Casimir bounds for Ni₇Cu₄ as an 11-site fragment of the honeycomb lattice

Sites 1, 2, 5, 6, 7, 8, 11 are Ni²⁺ (s = 1); sites 3, 4, 9, 10 are Cu²⁺ (s = 1/2). H = Σ J Sᵢ·Sⱼ over 11 bonds (model values, cm⁻¹):
J = 30 on 3–4, 9–10
J = 20 on 1–3, 3–6, 4–7, 6–9, 7–10, 9–11
J = −4 on 2–5, 5–6, 5–8
Bound E₀, the lowest of its 34,992 energies, by splitting H into solvable pieces.

Bounds are rounded outwards (lower ones down, upper ones up). Gaps, the slack and its shares come from the printed numbers.

If H is a sum of pieces, E₀ is at least the sum of their lowest eigenvalues. S(A) sums the spins on the sites A, so S(A)² = Σ s(s+1) + 2Σ Sᵢ·Sⱼ. Two such spins of sizes a and b, coupled to c (written a ⊗ b → c), have S(A)·S(B) = [c(c+1) − a(a+1) − b(b+1)]/2. Images are under the 4 symmetries generated by (2 8) and (1 11)(3 9)(4 10).

Minimizing each bond, E₀ ≥ −6×20×(1/2)×(1 + 1) − 3×4×1×1 − 2×30×(1/2)×(1/2 + 1) = −177. That would need S₃·S(1,4,6) = −2×1 − 0.75 = −2.75, below its minimum −1.75.

A star is a site with some of its neighbours. A linear program shares the couplings among stars:
  20 S₃·S(1,4,6) ≥ −20×(1/2)×(5/2 + 1) = −35; likewise S₉·S(6,10,11)
  10 S₄·S(3,7) ≥ −10×(1/2)×(3/2 + 1) = −12.5; likewise S₁₀·S(7,9)
  10 S₇·S(4,10) ≥ −10×1×(1 + 1) = −20
  −4 S₂·S₅ ≥ −4×1×1 = −4; likewise S₅·S₈
  −4 S₅·S₆ ≥ −4×1×1 = −4
Pairs in several pieces get their full J: 20 + 10 = 30 on 3–4; 2×10 = 20 on 4–7 (and pairs equivalent by symmetry). So E₀ ≥ −2×35 − 2×12.5 − 20 − 2×4 − 4 = −127.

Any state's mean energy bounds E₀ from above. A collinear state with 3, 7, 9 down satisfies every bond and gives −6×10 − 2×7.5 − 3×4 = −87. In a coupled state Sᵢ acts as gᵢS(A) (projection theorem), with g = 1 at first. Joining A to B adds the energy K times the product S(A)·S(B), where K = Σ J gᵢgⱼ over the bonds between them:
  Align S(2,5,8) to 3: g = 1/3, inner bonds −2×4×1 = −8.
  Align S(3,7) to 3/2: g = 1/3 for s = 1/2 and 2/3 for s = 1.
  Align S(6,10,11) to 5/2: g = 1/5 for s = 1/2 and 2/5 for s = 1.
  S(6,10,11) with S₉, 5/2 ⊗ 1/2 → 2: product (6 − 8.75 − 0.75)/2 = −1.75, K = 2×20×(2/5) + 30×(1/5) = 22, energy −38.5; g scales by (8.75 − 1.75)/6 = 7/6 and −1/6.
  S(3,7) with S₄, 3/2 ⊗ 1/2 → 1: product (2 − 3.75 − 0.75)/2 = −1.25, K = 30×(1/3) + 20×(2/3) = 70/3, energy −175/6; g scales by (3.75 − 1.25)/2 = 5/4 and −1/4.
  S₁ with S(6,9,10,11), 1 ⊗ 2 → 3: product (12 − 2 − 6)/2 = 2, K = 0, energy 0; g scales by (2 + 2)/12 = 1/3 and 2/3.
  S(1,6,9,10,11) with S(3,4,7), 3 ⊗ 1 → 2: product (6 − 12 − 2)/2 = −4, K = 20×(1/3)×(5/12) + 20×(14/45)×(5/12) + 20×(7/45)×(5/6) = 215/27, energy −860/27; g scales by (12 − 4)/6 = 4/3 and −1/3.
  S(1,3,4,6,7,9,10,11) with S(2,5,8), 2 ⊗ 3 → 5: product (30 − 6 − 12)/2 = 6, K = −4×(1/3)×(56/135) = −224/405, energy −448/135.
So E₀ ≤ −8 − 38.5 − 175/6 − 860/27 − 448/135 < −110.83, with S = 5.

method | certified E₀ | relative gap to −119.48
11 bonds | ≥ −177.00 | 48%
+ 19 stars | ≥ −127.00 | 6.3%
+ mixtures of S(A)², S(B)², S(A)·S(B) on pairs, ≤ 6 connected sites, stars or bicliques (0.2 s) | ≥ −127.00 | 6.3%
SDP, ⟨O†O⟩ ≥ 0 for O linear in the spins (28 moments, <0.1 s) | ≥ −215.97 | 81%
SDP, O quadratic (542 moments, 0.3 s) | ≥ −120.31 | 0.69%
collinear | ≤ −87.00 | 27%
coupled | ≤ −110.83 | 7.2%
matrix-product state (20 multiplets kept, S = 5, 0.8 s) | ≤ −119.48 | 0

Uncertified ⟨Sᵢ·Sⱼ⟩, averaged over images, in the matrix-product state (coupled state in brackets): −0.727 (−0.628) on 1–3, 0.999 (1.000) on 2–5, −0.297 (−0.383) on 3–4, −0.651 (−0.609) on 3–6, −0.877 (−0.676) on 4–7, 0.875 (0.830) on 5–6. The last split's slack, −119.48 + 127 = 7.52, divides among its pieces by how far their means in that state (from unrounded correlations) exceed their minima:
piece | mean | minimum | share with images
20 S₃·S(1,4,6) | −33.5 | −35 | 40%
10 S₇·S(4,10) | −17.54 | −20 | 33%
10 S₄·S(3,7) | −11.74 | −12.5 | 20%
−4 S₅·S₆ | −3.50 | −4 | 7%
−4 S₂·S₅ | −3.995 | −4 | <0.5%